Spectral gap of a quantum graph with nine vertices and 15 wires

The wires are AB, AC, BD, BE, CG, DF, DG, DH, EH, EI, GH of length 1; AD, AF, CH, FG of length 2. The Hamiltonian is −d²/dx², with ψ continuous and outgoing slopes that add up to zero at each vertex, so λ₁ = 0. Bound the gap λ₂. Which wire's length matters most?

Bounds are rounded outwards (lower ones down, upper ones up). Percentages and ratios come from the printed bounds.

Cutting EI disconnects the graph, so rearrangement compares it only with an interval of the same length 19 (Nicaise): λ₂ ≥ π²/361 ≥ 0.0273.

From above, take ψ linear on each wire, with A = −2, B = 3, C = −2, D = −1, E = 8, F = −5, G = −2, H = 2, I = 12.

wire | ℓ | ∫ψ′² | ∫ψ | ∫ψ²
AB | 1 | 25 | 1/2 | 7/3
AC | 1 | 0 | −2 | 4
AD | 2 | 1/2 | −3 | 14/3
AF | 2 | 9/2 | −7 | 26
BD | 1 | 16 | 1 | 7/3
BE | 1 | 25 | 11/2 | 97/3
CG | 1 | 0 | −2 | 4
CH | 2 | 8 | 0 | 8/3
DF | 1 | 16 | −3 | 31/3
DG | 1 | 1 | −3/2 | 7/3
DH | 1 | 9 | 1/2 | 1
EH | 1 | 36 | 5 | 28
EI | 1 | 16 | 10 | 304/3
FG | 2 | 9/2 | −7 | 26
GH | 1 | 16 | 0 | 4/3
all | 19 | 355/2 | −3 | 746/3

With its mean removed, λ₂ ≤ (355/2)/(746/3 − (−3)²/19) = 20235/28294 ≤ 0.7152.

On all such functions, ∫ψ′² − 0.69∫ψ² has the diagonal (1.62, 2.31, 1.58, 3.12, 2.31, 0.85, 2.35, 2.35, 0.77) and the off-diagonals −1.115 for ℓ = 1 and −0.73 for ℓ = 2. Of its pivots 1.62, 1.54, 0.431, −2.87, 3.62, 3.03, 3.17, 2.20, 0.035, one is negative, so these functions' gap exceeds 0.69. The rest of a general ψ vanishes at the vertices, adds its energy without a cross term, and costs at least π²/4. By Cauchy–Schwarz, 1/λ₂ ≤ 1/0.69 + 4/π², so λ₂ ≥ 0.5392. Dividing the wires into equal elements, the same two arguments give:

length | nodes | lower | upper | width/upper | time
1 | 13 | 0.638 | 0.683 | 6.6% | 1 ms
1/2 | 32 | 0.644 | 0.656 | 1.8% | 2 ms
1/4 | 70 | 0.6462 | 0.6490 | 0.43% | 4 ms
1/8 | 146 | 0.64664 | 0.64731 | 0.10% | 10 ms

On a wire of length ℓ, a solution of energy k² is fixed by its end values, which allows an exact count. The number of levels below k² is Σ⌊kℓ/π⌋ plus the number of negative Gaussian pivots of the vertex matrix with diagonal Σ cot kℓ and off-diagonals −1/sin kℓ.

Here every kℓ is below π, so only the pivots count.

k | pivots, A to I | count
0.80421 | 1.85, 1.85, 0.260, −13.9, 3.53, 3.13, 3.62, 2.29, 1.1×10⁻⁵ | 1
0.80422 | 1.85, 1.85, 0.260, −13.9, 3.53, 3.13, 3.62, 2.29, −3.1×10⁻⁵ | 2

The count alone gives 0.646753 ≤ λ₂ ≤ 0.646770, and its lower bound is 24 times the first one.

Shortening a wire cannot lower λ₂. Here each in turn loses a length of 1/2.

wire | trial ψ at its vertices | new λ₂ ≥ | new λ₂ ≤ | change of midpoint
EH | 8, 2 | 0.73995 | 0.73996 | +14%
AB | −2, 3 | 0.68867 | 0.68868 | +6.5%
BE | 3, 8 | 0.75315 | 0.75316 | +16%
BD | 3, −1 | 0.67203 | 0.67205 | +3.9%
CH | −2, 2 | 0.65535 | 0.65536 | +1.3%
DF | −1, −5 | 0.68568 | 0.68570 | +6.0%
EI | 8, 12 | 0.77212 | 0.77213 | +19%
GH | −2, 2 | 0.68233 | 0.68234 | +5.5%
AF | −2, −5 | 0.67319 | 0.67320 | +4.1%
DH | −1, 2 | 0.67145 | 0.67146 | +3.8%
FG | −5, −2 | 0.67171 | 0.67172 | +3.9%
AD | −2, −1 | 0.65053 | 0.65054 | +0.58%
DG | −1, −2 | 0.64856 | 0.64857 | +0.28%
AC | −2, −2 | 0.65025 | 0.65026 | +0.54%
CG | −2, −2 | 0.64854 | 0.64855 | +0.28%

Among these, the largest rise is 19%, for EI.